From density inequalities to an energy bound: Bi³⁶⁺

Bi³⁶⁺ (silver-like bismuth) has 47 electrons and a fixed nucleus, with H = Σᵢ(−½∇ᵢ² − 83/rᵢ) + W (continuum, nonrelativistic, atomic units), where W sums 1/rᵢⱼ over 1081 pairs. A state with density ρ has kinetic energy T ≥ K∫ρ^(5/3) with K = 2.235 (Lieb–Thirring, with Frank, Hundertmark, Jex and Nam's constant), and ⟨W⟩ ≥ D(ρ) − C∫ρ^(4/3) with C = 1.68 (Lieb–Oxford), where D is the Hartree energy. Use them to bound Bi³⁶⁺'s lowest energy E.

Bounds are rounded outwards (lower ones down, upper ones up). Gaps and percentages come from the printed numbers.

The Hartree–Fock determinant [Kr] 4d¹⁰ 4f ²F° gives E ≤ −19376. It has T = 19376 against K∫ρ^(5/3) = 14345, and a repulsion 309 below its Hartree energy against the allowance C∫ρ^(4/3) = 673 (ρ spherically averaged). So Lieb–Thirring gives away 5031, or 26% of T, and Lieb–Oxford 364.

Without W, Lieb–Thirring gives E ≥ −1.471 × 83² × 47^(1/3) ≥ −36571, where the exact shells give −83²(2/2 + 8/8 + 18/18 + 19/32) ≥ −24758. To keep W, use D(ρ) ≥ ∫Vρ − D(σ), which drops D(ρ − σ) ≥ 0. Here σ is a sum of Gaussians of charges q and radii a, with the potential V = Σq erf(r/a)/r. Then E ≥ 47μ − D(σ) + ∫min[Kρ^(5/3) − Cρ^(4/3) − (83/r − V + μ)ρ], minimized over ρ at each point. With (q, a) = (0.64, 0.0049), (3.8, 0.023), (13.6, 0.073), (28.9, 0.2) and μ = −73, E ≥ −29777. That is still 5019 below the bare shells.

Instead, apply Lieb–Thirring only to a share ε of T, just to tame the concave term, and keep the rest exact. As f(ρ) = εKρ^(5/3) − Cρ^(4/3) ≥ −C²ρ/(4εK), that costs about εT + 47C²/(4εK) = 19376ε + 14.8/ε, which suggests ε ≈ 0.028. The full bound is best at ε = 0.027, which leaves 47 electrons in h = −0.4865∇² − 83/r + V − C²/(0.108K), a shift of about 11.7. Then (q, a) = (1.2, 0.01), (5, 0.04), (15.9, 0.11), (25.1, 0.31) gives D(σ) ≤ 5091.63 (the unrounded sum of self-energies near 57.4, 249, 917, 811 and cross terms near 164, 195, 110, 766, 453, 1369) and, per electron, the lower bounds 1s² −3092.32, 2s² −570.75, 2p⁶ −551.06, 3s² −183.41, 3p⁶ −174.33, 3d¹⁰ −157.49, 4s² −83.80, 4p⁶ −79.81, 4d¹⁰ −72.63, 4f −63.55, so E ≥ −15056.51 − 5091.63 ≥ −20149.

A better line under f is a tangent to its convex envelope g, taken at the local value of σ: f(ρ) ≥ g(σ) + g′(σ)(ρ − σ). For ε = 0.038, g = f above ρ = (C/(2εK))³ = 968, where the determinant has about 13 electrons. Now h = −0.481∇² − 83/r + V + g′(σ), with (q, a) = (0.15, 0.0053), (1.2, 0.012), (5.1, 0.042), (15.3, 0.11), (25.3, 0.3). The tables give its terms at a few radii (adding V's parts as rounded), and then its filled levels beside the unscreened ones.

r | σ | V | g′(σ)
0.01 | 81300 | 15 + 91 + 134 + 157 + 95 = 492 | 169
0.02 | 19800 | 7 + 59 + 127 + 155 + 95 = 443 | 43.0
0.05 | 4840 | 3 + 24 + 93 + 147 + 94 = 361 | 2.61
0.1 | 1100 | 1 + 12 + 51 + 123 + 92 = 279 | −8.04
0.2 | 184 | 0.7 + 6.0 + 25.5 + 75.7 + 82.8 = 190.7 | −8.31
0.5 | 10.5 | 0.3 + 2.4 + 10.2 + 30.6 + 49.7 = 93.2 | −8.31
1 | 0.00251 | 0.1 + 1.2 + 5.1 + 15.3 + 25.3 = 47.0 | −8.31

subshell | electrons | −83²/(1.924n²) | determinant's orbital energy | level ≥
1s | 2 | −3581 | −3053 | −3006.05
2s | 2 | −895 | −566 | −560.76
2p | 6 | −895 | −546 | −543.70
3s | 2 | −398 | −178 | −179.18
3p | 6 | −398 | −168 | −170.94
3d | 10 | −398 | −151 | −155.41
4s | 2 | −224 | −75.7 | −80.48
4p | 6 | −224 | −71.5 | −76.74
4d | 10 | −224 | −63.8 | −69.84
4f | 1 | −224 | −54.8 | −60.74

With D(σ) ≤ 5125.26 (the unrounded sum of self-energies near 1.69, 47.9, 247, 849, 851 and cross terms near 15.5, 20.4, 23.5, 14.3, 158, 187, 114, 748, 481, 1367) and ∫[σg′(σ) − g(σ)] ≤ 186.49, E ≥ −14714.46 − 5125.26 − 186.49 ≥ −20027. Other shares, with σ refitted, give:

ε | constant shift: E ≥ | tangent: E ≥ | gain
0.009 | −20892 | −20890 | 2
0.02 | −20201 | −20160 | 41
0.08 | −20914 | −20177 | 737
0.2 | −23911 | −20844 | 3067

Evaluating each step in the determinant splits the gap (uncertified):

step | constant, ε = 0.027 | tangent, ε = 0.038
Lieb–Oxford | 364 | 364
Lieb–Thirring on εT | 136 | 191
replacing f by a line | 264 | 88
D(ρ − σ) | 1 | 1
the rest (orbital relaxation, mesh and rounding) | 8 | 7

The pointwise, constant and tangent bounds miss the determinant by 54%, 4.0% and 3.4% of its energy. In the last, Lieb–Oxford causes 56% of the gap. The bound −20027 closes 88% of the bare shells' gap. Onsager's smearing, which needs no share of T, gives the best bound, E ≥ −19669. The pointwise, constant and tangent bounds took 0.9, 1 and 8 seconds, but the constant one started from the σ of Onsager's bound, which took 6.